Relaxation rate of a facilitated spin chain

In equilibrium the sites of an infinite chain independently hold 0 or 1, with probabilities 1/5 and 4/5. Site i is redrawn at rate 1 if at least one of the sets {i + 1, i + 2} and {i − 2, i − 1, i + 1} holds only 1's, and is frozen otherwise. Bound the generator's gap Δ.

All bounds are rounded outwards (lower ones down, upper ones up). The percentage width comes from the printed bounds, as does the percentage after “at least”, which is rounded down.

Minus the generator is H = Σhᵢ, where hᵢ = g(1 − average over site i), and the rate g depends on the context, which is written with a dot for that site. A site with 11 on its right is always mobile, so that string can spread to free any site, and only constants are invariant.

On 2 free sites (in parentheses) between fixed ones, the nonzero blocks of H are
00(00,01,10,11)11 (and 3 more with this spectrum): [[4,−4,0,0], [−1,5,0,−4], [0,0,4,−4], [0,−1,−1,2]]/5, characteristic polynomial x(x − 1)(5x² − 10x + 4), eigenvalues 0, (5 − √5)/5, 1, (5 + √5)/5
00(01,11)10 (and 3 more with this spectrum): [[4,−4], [−1,1]]/5, eigenvalues 0, 1
01(01,10,11)10 (and 1 more with this spectrum): [[4,0,−4], [0,4,−4], [−1,−1,2]]/5, eigenvalues 0, 4/5, 6/5

On 3 free sites, the slowest blocks of H are
00(000,001,010,011,100,101,110,111)11 (and 2 more with this spectrum): [[4,−4,0,0,0,0,0,0], [−1,5,0,−4,0,0,0,0], [0,0,4,−4,0,0,0,0], [0,−1,−1,6,0,0,0,−4], [0,0,0,0,4,−4,0,0], [0,0,0,0,−1,5,0,−4], [0,0,0,0,0,0,4,−4], [0,0,0,−1,0,−1,−1,3]]/5, characteristic polynomial x(x − 1)(5x² − 10x + 4)(125x⁴ − 500x³ + 675x² − 360x + 64), eigenvalues 0, 0.376, (5 − √5)/5, 0.641, 1, …
11(000,001,010,011,100,101,110,111)11: [[4,−4,0,0,0,0,0,0], [−1,5,0,−4,0,0,0,0], [0,0,8,−4,0,0,−4,0], [0,−1,−1,6,0,0,0,−4], [0,0,0,0,4,−4,0,0], [0,0,0,0,−1,5,0,−4], [0,0,−1,0,0,0,5,−4], [0,0,0,−1,0,−1,−1,3]]/5, characteristic polynomial x(x − 1)²(5x² − 10x + 4)(25x³ − 100x² + 115x − 32), eigenvalues 0, 0.409, (5 − √5)/5, 1 (×2), (5 + √5)/5, …

Upper bounds. A test function Σₓe^(ikx)uₓ gives Δ ≤ f/S, its Dirichlet form over its variance, per site. Below, [w] is 1 where the string w occurs and 0 elsewhere. For u = [000000] at k = 0, f sums probability × rate × |change|² over one direction of each move that contributes: 00000(1→0)11 64/390625 × 1/5 × 1. S is the Fourier sum of the covariances at all distances, and both come from unrounded values. The best few distinct bounds from each length of string, with k the best multiple of π/2 or π/3 for each u:
u | mean | covariance at distance 0, 1, … | k | S | f | Δ ≤
[0] | 1/5 | 4/25 | 0 | 4/25 | 1856/15625 | 464/625
[00] | 1/25 | 24/625, 4/625 | 0 | 32/625 | 64/3125 | 2/5
[10] | 4/25 | 84/625, −16/625 | π | 116/625 | 0.098304 | 384/725
[000] | 1/125 | 124/15625, 24/15625, 4/15625 | 0 | 36/3125 | 64/15625 | 16/45
[100] | 4/125 | 484/15625, −16/15625, −16/15625 | π/2 | 516/15625 | 256/15625 | 64/129
[0000] | 1/625 | 0.00160, 0.000317, 24/390625, 4/390625 | 0 | 928/390625 | 64/78125 | 10/29
[00000] | 1/3125 | 0.000320, 0.0000639, 0.0000127, 2.46×10⁻⁶, … | 0 | 0.000479 | 64/390625 | 0.343
[000000] | 1/15625 | 0.0000640, 0.0000128, 2.56×10⁻⁶, 5.08×10⁻⁷, … | 0 | 23424/244140625 | 64/1953125 | 125/366
Optimizing u on 2, 3, 7, 9 sites (2, 4, 64, 256 parameters, 0.4 s) gives Δ ≤ 0.393, 0.310, 0.186, 0.167 at k = 0.

Lower bounds. Let εₘ be the least nonzero level of m consecutive terms with the worst fixed boundary. Terms more than 2 apart commute, so their products are ≥ 0, and ‖h‖ ≤ 1. Squaring the block and adding its translates, as Knabe did, then gives Δ ≥ (mεₘ − 2²)/(m − 2), which no length below makes positive. More flexibly, a semidefinite program makes Σᵢⱼhᵢhⱼ/(m − |i − j|) − γΣhᵢ/m + Y⊗1 − 1⊗Y ≥ 0 on the block, where Y acts on the excited states of m − 1 terms, within each class of strings that they connect. Over all translates Y cancels and only distant products are missing, so H² ≥ γH and Δ ≥ γ.
m | largest matrix | εₘ ≥ | that boundary | unknowns in Y | γ | seconds
3 | 8 | 0.3756 | 00…11 | 34 | fails (≈ −0.057) | 0.04
4 | 16 | 0.2881 | 00…11 | 175 | 0.0538 | 0.2
5 | 32 | 0.2427 | 00…11 | 789 | 0.104 | 0.6
6 | 64 | 0.2143 | 00…11 | 3364 | 0.112 | 13
7 | 128 | 0.1954 | 00…11 | – | not run | 0.09
8 | 256 | 0.1819 | 00…11 | – | not run | 0.3

What mattered at m = 5. Each version of that inequality is limited by a worst block state (uncertified), whose products at distance 0, 1, … add up to about the best γ, in units of its energy. With Y = 0 it has 22, 20, 32, 14, 12% of its energy on successive terms (averaged over degenerate states), whereas Y forces equal shares.
version | % of its energy in the leading contexts | products by distance | γ
Y = 0 | 01·11: 40, 00·11: 38, 10·11: 20, 11·11: 2, the rest: <1 | 1.000, −0.423, −0.681, 0.035, 0.007 | none
no products beyond distance 2 | 01·11: 44, 10·11: 24, 00·11: 17, 11·11: 13, the rest: 2 | 1.000, −0.411, −0.591 | none
full | 01·11: 44, 10·11: 25, 00·11: 25, 11·11: 5, the rest: 1 | 1.000, −0.405, −0.535, 0.032, 0.013 | 0.104

So 0.112 ≤ Δ ≤ 0.167, a width of 33% of the upper bound. The level ε₈ exceeds Δ by at least 8.9%.